Temple's bound with a proved gap for a 16-site piece of the square lattice in the Hubbard model

The sites, with one orbital each, lie on a square grid:

 1   2   3   4
 5   6   7   8   9
        10  11  12  13  14
                15  16

The 21 nearest-neighbour bonds are 1–2–3–4, 5–6–7–8–9, 10–11–12–13–14, 15–16, 1–5, 2–6, 3–7, 4–8, 7–10, 8–11, 9–12, 12–15 and 13–16. The Hamiltonian is H = −t Σ hᵢⱼ + Σ εᵢnᵢ + U Σ nᵢ↑nᵢ↓, where hᵢⱼ = Σσ (c†ᵢσ cⱼσ + h.c.) hops along a bond. Here t = 1 and U = 8, so energies are in units of t. The site energy εᵢ is −1 on site 1, and 0 elsewhere.

With three electrons and total spin 1/2, this finite lattice model has 1,360 multiplets, with energies E₀ ≤ E₁ ≤ …. We bound E₀ from both sides, using only products of the Hamiltonian with vectors.

Bounds are rounded outwards: lower ones (including Temple's ρ) down, and upper ones (the mean energies) up. Differences and percentages come from the printed numbers.

Temple's inequality says that a state with mean energy m and variance σ² gives E₀ ≥ m − σ²/(ρ − m), provided that m < ρ ≤ E₁. It follows from ⟨(H − E₀)(H − ρ)⟩ ≥ 0. A Ritz value for E₁ is an upper bound, so it can't serve as ρ. But the repulsion is positive, so no level Eⱼ falls as U grows, and at U = 0 all are known. The one-electron levels are −2.9772, −2.5092, −2.0370, −1.2616, −1.0288, −0.6531, −0.5385, −0.3192, 0.1423, 0.3815, 0.6372, 0.9162, 1.1343, 1.7906, 2.3854 and 2.9374. Listing their occupations from the lowest up, the free doublets begin:

level | occupations | energy
E₀ | 21 | −8.4636
E₁ | 12 | −7.9956
E₂ | 201 | −7.9914
E₃–E₄ | 111 | −7.5234
E₅ | 2001 | −7.2160

The free E₁ gives ρ = −7.996, but at U = 8 the best trial state has m = −7.996617, which leaves little room. So start from E₃ ≥ −7.524 and raise U in steps, with the start and the steps planned from the numerical low spectrum up to the final U. Eⱼ ≥ x means that at most j levels lie below x, so finding i of them in a window under x leaves at most j − i below the window, there and at all larger U. Residuals verify each value to 10⁻⁴ (<0.01 s in all, without the planning).

U | known | eigenvalues found below that | conclusion
4.5 | E₃ ≥ −7.524 | −7.5300 | E₂ ≥ −7.531
8 | E₂ ≥ −7.531 | −7.7033 | E₁ ≥ −7.704

So ρ = −7.704 is valid at U = 8. The trial states are Lanczos vectors grown from the free ground doublet, which has Σ⟨nᵢ↑nᵢ↓⟩ = 0.01113 + 0.01473 + 0.01199 + 0.00301 + 0.00311 + 0.01340 + 0.02978 + 0.02633 + 0.00451 + 0.00341 + 0.01313 + 0.01464 + 0.00165 + 0.00003 + 0.00093 + 0.00034 = 0.15212, and so m ≈ −8.4636 + 8×0.15212. The tridiagonal matrix begins with −7.25, 4.90, −0.84, −0.76, 1.85 on its diagonal and 2.87, 2.90, 3.44, 4.24 beside it. Lehmann's bound is Temple's for the vector of the same Krylov space that makes it highest. Widths are shares of the 0.751 that m gains in all.

Lanczos steps | m ≥ E₀ | σ² | ρ − m | Temple | width | Lehmann | width
0 | −7.246 | 8.26 | −0.458 | no bound | – | no bound | –
1 | −7.8919 | 0.404 | 0.1879 | −10.05 | 287% | −9.97 | 277%
2 | −7.953 | 0.111 | 0.249 | −8.40 | 60% | −8.31 | 48%
3 | −7.974 | 0.0669 | 0.270 | −8.23 | 34% | −8.12 | 19%
4 | −7.984 | 0.0417 | 0.280 | −8.14 | 21% | −8.053 | 9.2%
6 | −7.993 | 0.00957 | 0.289 | −8.027 | 4.5% | −8.010 | 2.3%
8 | −7.9959 | 0.00212 | 0.2919 | −8.0032 | 0.97% | −7.9993 | 0.45%
10 | −7.99635 | 0.000459 | 0.29235 | −7.9980 | 0.22% | −7.99712 | 0.10%
12 | −7.996482 | 0.000263 | 0.292482 | −7.99739 | 0.12% | −7.99676 | 0.037%
15 | −7.9965907 | 0.0000671 | 0.2925907 | −7.99683 | 0.032% | −7.996653 | 0.0083%
20 | −7.996617 | 0.000015 | 0.292617 | −7.996669 | 0.0069% | −7.996623 | 0.00080%

Taking E₀ ≈ −7.996617, after three steps the upper bound is off by 0.023 and Temple's by 0.23. The inequality allows the admixed states to sit at ρ, 0.293 above E₀, while their typical excitation energy σ²/(m − E₀) is 0.0669/0.023 ≈ 2.9. Temple's last bound is −7.996669, and Lehmann's best gives −7.996623 ≤ E₀ ≤ −7.996617. This doublet is nondegenerate, with the next at least 0.292617 higher.